Casimir bounds for Ni₆ as a triangular prism

All 6 sites are Ni²⁺ (s = 1). H = Σ J Sᵢ·Sⱼ over 9 bonds (model values, cm⁻¹):
J = 12 on 1–4, 2–5, 3–6
J = −8 on 1–2, 1–3, 4–5, 4–6
J = 4 on 2–3, 5–6
Bound E₀, the lowest of its 729 energies, by splitting H into solvable pieces.

Bounds are rounded outwards (lower ones down, upper ones up). Gaps, the slack and its shares come from the printed numbers.

If H is a sum of pieces, E₀ is at least the sum of their lowest eigenvalues. S(A) sums the spins on the sites A, so S(A)² = Σ s(s+1) + 2Σ Sᵢ·Sⱼ. Two such spins of sizes a and b, coupled to c (written a ⊗ b → c), have S(A)·S(B) = [c(c+1) − a(a+1) − b(b+1)]/2. Images are under the 4 symmetries generated by (2 3)(5 6) and (1 4)(2 5)(3 6).

Minimizing each bond, E₀ ≥ −4×8×1×1 − 3×12×1×(1 + 1) − 2×4×1×(1 + 1) = −120. That would need S₂·S(3,5) = −2×2 = −4, below its minimum −3.

A star is a site with some of its neighbours. A linear program shares the couplings among stars:
  2 S₂·S(3,5) ≥ −2×1×(2 + 1) = −6; likewise S₃·S(2,6), S₅·S(2,6) and S₆·S(3,5)
  −8 S₁·S₂ ≥ −8×1×1 = −8; likewise S₁·S₃, S₄·S₅ and S₄·S₆
  12 S₁·S₄ ≥ −12×1×(1 + 1) = −24
  8 S₂·S₅ ≥ −8×1×(1 + 1) = −16; likewise S₃·S₆
Pairs in several pieces get their full J: 2×2 = 4 on 2–3; 8 + 2×2 = 12 on 2–5 (and pairs equivalent by symmetry). So E₀ ≥ −4×6 − 4×8 − 24 − 2×16 = −112. Triangles such as S(1,2,3)² gain nothing. Bicliques such as S(1,5)·S(2,4) gain nothing.

S(A)², S(B)² and S(A)·S(B) commute, so mixed pieces are solvable too, bonded or not:
  −8 S₁·S(2,3) + 2 S(2,3)² is least at 1 ⊗ 2 → 3: −8×2 + 2×6 = −4 [2 images]
  12 S₁·S₄ ≥ −12×1×(1 + 1) = −24
  12 S₂·S₅ ≥ −12×1×(1 + 1) = −24; likewise S₃·S₆
Subtract the squares' s(s+1) terms, 8×2 = 16. So E₀ ≥ −2×4 − 24 − 2×24 − 16 = −96.

Any state's mean energy bounds E₀ from above. A collinear state with 4, 5, 6 down frustrates 2–3, 5–6 and gives −3×12 − 4×8 + 2×4 = −60. In a coupled state Sᵢ acts as gᵢS(A) (projection theorem), with g = 1 at first. Joining A to B adds the energy K times the product S(A)·S(B), where K = Σ J gᵢgⱼ over the bonds between them:
  Align S(1,3) to 2: g = 1/2, inner bonds −8×1 = −8.
  Align S(4,6) to 2: g = 1/2, inner bonds −8×1 = −8.
  S₂ with S₅, 1 ⊗ 1 → 0: product (0 − 2 − 2)/2 = −2, K = 12, energy −24.
  S(1,3) with S(4,6), 2 ⊗ 2 → 0: product (0 − 6 − 6)/2 = −6, K = 2×12×(1/2)×(1/2) = 6, energy −36.
So E₀ ≤ −2×8 − 24 − 36 = −76, with S = 0.

method | certified E₀ | relative gap to −86.382
9 bonds | ≥ −120.000 | 39%
+ 24 stars | ≥ −112.000 | 30%
+ 2 triangles | ≥ −112.000 | 30%
+ 3 bicliques | ≥ −112.000 | 30%
5 pieces as above | ≥ −96.000 | 11%
SDP, ⟨O†O⟩ ≥ 0 for O linear in the spins (6 moments, <0.1 s) | ≥ −120.001 | 39%
SDP, O quadratic (45 moments, <0.1 s) | ≥ −87.329 | 1.1%
collinear | ≤ −60.000 | 31%
coupled | ≤ −76.000 | 12%
diagonalization (blocks ≤ 40, <0.1 s) | −86.383 to −86.382 | 0

Uncertified ⟨Sᵢ·Sⱼ⟩, averaged over images, in the ground state (coupled state in brackets): 0.634 (0.500) on 1–2, −1.761 (−1.500) on 1–4, 0.012 (0.000) on 2–3, −1.878 (−1.750) on 2–5. The last split's slack, −86.382 + 96 = 9.618, divides among its pieces by how far their means in that state (from unrounded correlations) exceed their minima:
piece | mean | minimum | share with images
−8 S₁·S(2,3) + 2 S(2,3)² | −2.1 | −4 | 40%
12 S₂·S₅ | −22.53 | −24 | 31%
12 S₁·S₄ | −21.13 | −24 | 30%
Rounding makes the shares total 101%.

Diagonalization finds S = 0 for the ground state. It puts other total spins, led by 1, above −78.963, so at least 7.419 cm⁻¹ higher.